Order of two Bloch levels at X in an orthorhombic lattice with space group Pmm2

A particle in the infinite continuum has H = −∇² + V, with

V = −0.5 C₁ − 0.6 C₂ + 0.5 C₃ − 0.4 C₄
C₁ = cos x
C₂ = cos z
C₃ = cos x cos y
C₄ = cos x sin z

The coordinates are the phases bᵢ·r of the cell's reciprocal basis, so ∇² = ∂x² + 1.5∂y² + 2∂z², with energies in units of ħ²b₁²/2m. Reciprocal vectors G = (h, j, l) have integer entries, and |G|² = h² + 1.5j² + 2l².

At Bloch vector k = (1/2, 0, 0), sector A is odd under (x, y, z) → (−x, y, z) and (−x, −y, z). Sector B is even under (−x, y, z) and (−x, −y, z). Bound their lowest levels, E_A and E_B, and Δ = E_B − E_A.

Bounds are rounded outwards (lower ones down, upper ones up). Percentages and bounds on Δ come from the printed numbers.

Term by term V ≥ −(0.5×1 + 0.6×1 + 0.5×1 + 0.4×1) = −2, and subdividing the cell proves V ≥ v = −1.73.

Sector A has symmetrized waves of kinetic energy 0.25, 1.75, 2.25, …, of which 13 are needed.

function | kinetic energy t | mean square
f₁ = sin(x/2) | 0.25 | 1/2
f₂ = sin(x/2) cos y | 1.75 | 1/4
f₃ = sin(3x/2) | 2.25 | 1/2
f₄ = sin(x/2) sin z | 2.25 | 1/4
f₅ = sin(x/2) cos z | 2.25 | 1/4
f₆ = sin(3x/2) cos y | 3.75 | 1/4
f₇ = sin(x/2) cos y cos z | 3.75 | 1/8
f₈ = sin(3x/2) sin z | 4.25 | 1/4
f₉ = sin(3x/2) cos z | 4.25 | 1/4
f₁₀ = sin(3x/2) cos y cos z | 5.75 | 1/8
f₁₁ = sin(x/2) sin 2z | 8.25 | 1/4
f₁₂ = sin(x/2) cos 2z | 8.25 | 1/4
f₁₃ = sin(3x/2) sin 2z | 10.25 | 1/4

C₁f₁ = −(1/2) f₁ + (1/2) f₃
C₂f₁ = f₅
C₃f₁ = −(1/2) f₂ + (1/2) f₆
C₄f₁ = −(1/2) f₄ + (1/2) f₈
Vf₁ = 0.25 f₁ − 0.25 f₂ − 0.25 f₃ + 0.2 f₄ − 0.6 f₅ + 0.25 f₆ − 0.2 f₈
C₁f₅ = −(1/2) f₅ + (1/2) f₉
C₂f₅ = (1/2) f₁ + (1/2) f₁₂
C₃f₅ = −(1/2) f₇ + (1/2) f₁₀
C₄f₅ = −(1/4) f₁₁ + (1/4) f₁₃
Vf₅ = −0.3 f₁ + 0.25 f₅ − 0.25 f₇ − 0.25 f₉ + 0.25 f₁₀ + 0.1 f₁₁ − 0.3 f₁₂ − 0.1 f₁₃

So f₁ has energy θ = 0.25 + 0.25 = 0.5, and squared couplings (after normalization) w₂ = 0.25²/2 = 0.03125, w₃ = 0.25² = 0.0625, w₄ = 0.2²/2 = 0.02, w₅ = 0.6²/2 = 0.18, w₆ = 0.25²/2 = 0.03125 and w₈ = 0.2²/2 = 0.02. Orthogonal to f₁ and f₅, H ≥ t + v ≥ 1.75 − 1.73 = 0.02. So E = −0.073 is a lower bound if the Schur complement of H − E on f₁ and f₅ is nonnegative. Each other function lowers that by at most the product of its couplings over t + v − E, which leaves 1/2 × [[a, b], [b, c]], with
a = 0.573 − 0.03125/0.093 − 0.0825/0.593 − 0.03125/2.093 − 0.02/2.593 ≥ 0.0752
c = 1.2865 − 0.015625/2.093 − 0.03125/2.593 − 0.015625/4.093 − 0.05/6.593 − 0.005/8.593 ≥ 1.2549
b = −0.3
As a > 0 and ac ≥ b², E_A ≥ −0.073. From above, f₁ + u f₅ has energy (0.5 − 0.6 u + 1.25 u²)/(1 + 0.5 u²), and u = 0.29 gives E_A ≤ 0.414.

Sector B starts at t = 0.25, 1.75, 2.25, …, of which 13 are needed.

function | t | mean square
g₁ = cos(x/2) | 0.25 | 1/2
g₂ = cos(x/2) cos y | 1.75 | 1/4
g₃ = cos(3x/2) | 2.25 | 1/2
g₄ = cos(x/2) cos z | 2.25 | 1/4
g₅ = cos(x/2) sin z | 2.25 | 1/4
g₆ = cos(3x/2) cos y | 3.75 | 1/4
g₇ = cos(x/2) cos y cos z | 3.75 | 1/8
g₈ = cos(3x/2) cos z | 4.25 | 1/4
g₉ = cos(3x/2) sin z | 4.25 | 1/4
g₁₀ = cos(3x/2) cos y cos z | 5.75 | 1/8
g₁₁ = cos(x/2) cos 2z | 8.25 | 1/4
g₁₂ = cos(x/2) sin 2z | 8.25 | 1/4
g₁₃ = cos(3x/2) sin 2z | 10.25 | 1/4

C₁g₁ = (1/2) g₁ + (1/2) g₃
C₂g₁ = g₄
C₃g₁ = (1/2) g₂ + (1/2) g₆
C₄g₁ = (1/2) g₅ + (1/2) g₉
Vg₁ = −0.25 g₁ + 0.25 g₂ − 0.25 g₃ − 0.6 g₄ − 0.2 g₅ + 0.25 g₆ − 0.2 g₉
C₁g₄ = (1/2) g₄ + (1/2) g₈
C₂g₄ = (1/2) g₁ + (1/2) g₁₁
C₃g₄ = (1/2) g₇ + (1/2) g₁₀
C₄g₄ = (1/4) g₁₂ + (1/4) g₁₃
Vg₄ = −0.3 g₁ − 0.25 g₄ + 0.25 g₇ − 0.25 g₈ + 0.25 g₁₀ − 0.3 g₁₁ − 0.1 g₁₂ − 0.1 g₁₃

Here θ = 0.25 − 0.25 = 0, and w₂ = 0.25²/2 = 0.03125, w₃ = 0.25² = 0.0625, w₄ = 0.6²/2 = 0.18, w₅ = 0.2²/2 = 0.02, w₆ = 0.25²/2 = 0.03125 and w₉ = 0.2²/2 = 0.02. Keeping g₁ and g₄, with E = −0.3 below 1.75 − 1.73:
a = 0.3 − 0.03125/0.32 − 0.0825/0.82 − 0.03125/2.32 − 0.02/2.82 ≥ 0.0811
c = 1.15 − 0.015625/2.32 − 0.03125/2.82 − 0.015625/4.32 − 0.05/6.82 − 0.005/8.82 ≥ 1.1206
b = −0.3
As a > 0 and ac ≥ b², E_B ≥ −0.3. From above, g₁ + u g₄ has energy (−0.6 u + u²)/(1 + 0.5 u²), and u = 0.29 gives E_B ≤ −0.086.

So far −0.714 ≤ Δ ≤ −0.013, which already puts B lower. Now let P project on a sector's n functions of least kinetic energy, listed above or not. Ritz's upper bound ignores the rest. Schur's lower bound keeps the couplings to them, but lowers V to −1.73 among them. Aronszajn's lowers W = V + 1.73 ≥ 0 to WP(PWP)⁻¹PW, and also bounds the second level, which Temple's inequality needs.

sector | n | Ritz (upper) | Schur | Aronszajn | Temple | (upper − best lower)/splitting | time
A | 1 | 0.50 | −0.14 | −0.08 | no bound | 113% | 4 ms
A | 5 | 0.362 | 0.331 | 0.332 | 0.308 | 5.9% | 4 ms
A | 12 | 0.3461 | 0.3445 | 0.3445 | 0.3398 | 0.31% | 5 ms
A | 30 | 0.3448989 | 0.3448891 | 0.3448892 | 0.3448229 | 0.0019% | 6 ms
B | 1 | 0.00 | −0.39 | −0.33 | −5.17 | 64% | 3 ms
B | 5 | −0.144 | −0.182 | −0.179 | −0.209 | 6.8% | 3 ms
B | 12 | −0.1664 | −0.1682 | −0.1681 | −0.1733 | 0.33% | 4 ms
B | 30 | −0.167815 | −0.167830 | −0.167830 | −0.167924 | 0.0029% | 5 ms
B | 70 | −0.16782817 | −0.16782820 | −0.16782820 | −0.16782842 | 5.9×10⁻⁶% | 10 ms

Hence −0.51272710 ≤ Δ ≤ −0.51271737, and B is lower. Among all the levels at this k (uncertified), E_A is band 2 and E_B is band 1.

First-order perturbation theory gives Δ = −0.5. Second order gives 0.5 − 0.03125/1.5 − 0.2625/2 − 0.03125/3.5 − 0.02/4 ≈ 0.33399 for A, which is provably too low, by about 2.1% of |Δ|. For B it gives 0 − 0.03125/1.5 − 0.2625/2 − 0.03125/3.5 − 0.02/4 ≈ −0.16601, which is provably too high, by about 0.35% of |Δ|.

Against E_B ≈ −0.167828, at n = 12 the Ritz value, −0.166469, is 0.001359 too high and the Schur bound, −0.168150, is 0.000322 too low. The omitted part of the state has mean kinetic energy 7.7 and mean potential −0.4 (uncertified), where the bound assumes −1.73. Giving every omitted function the least of their kinetic energies, 6.25, makes the Schur bound −0.168696, which multiplies its error by 2.7. Using the floor −2 instead makes the Schur bound −0.168231, which multiplies its error by 1.3.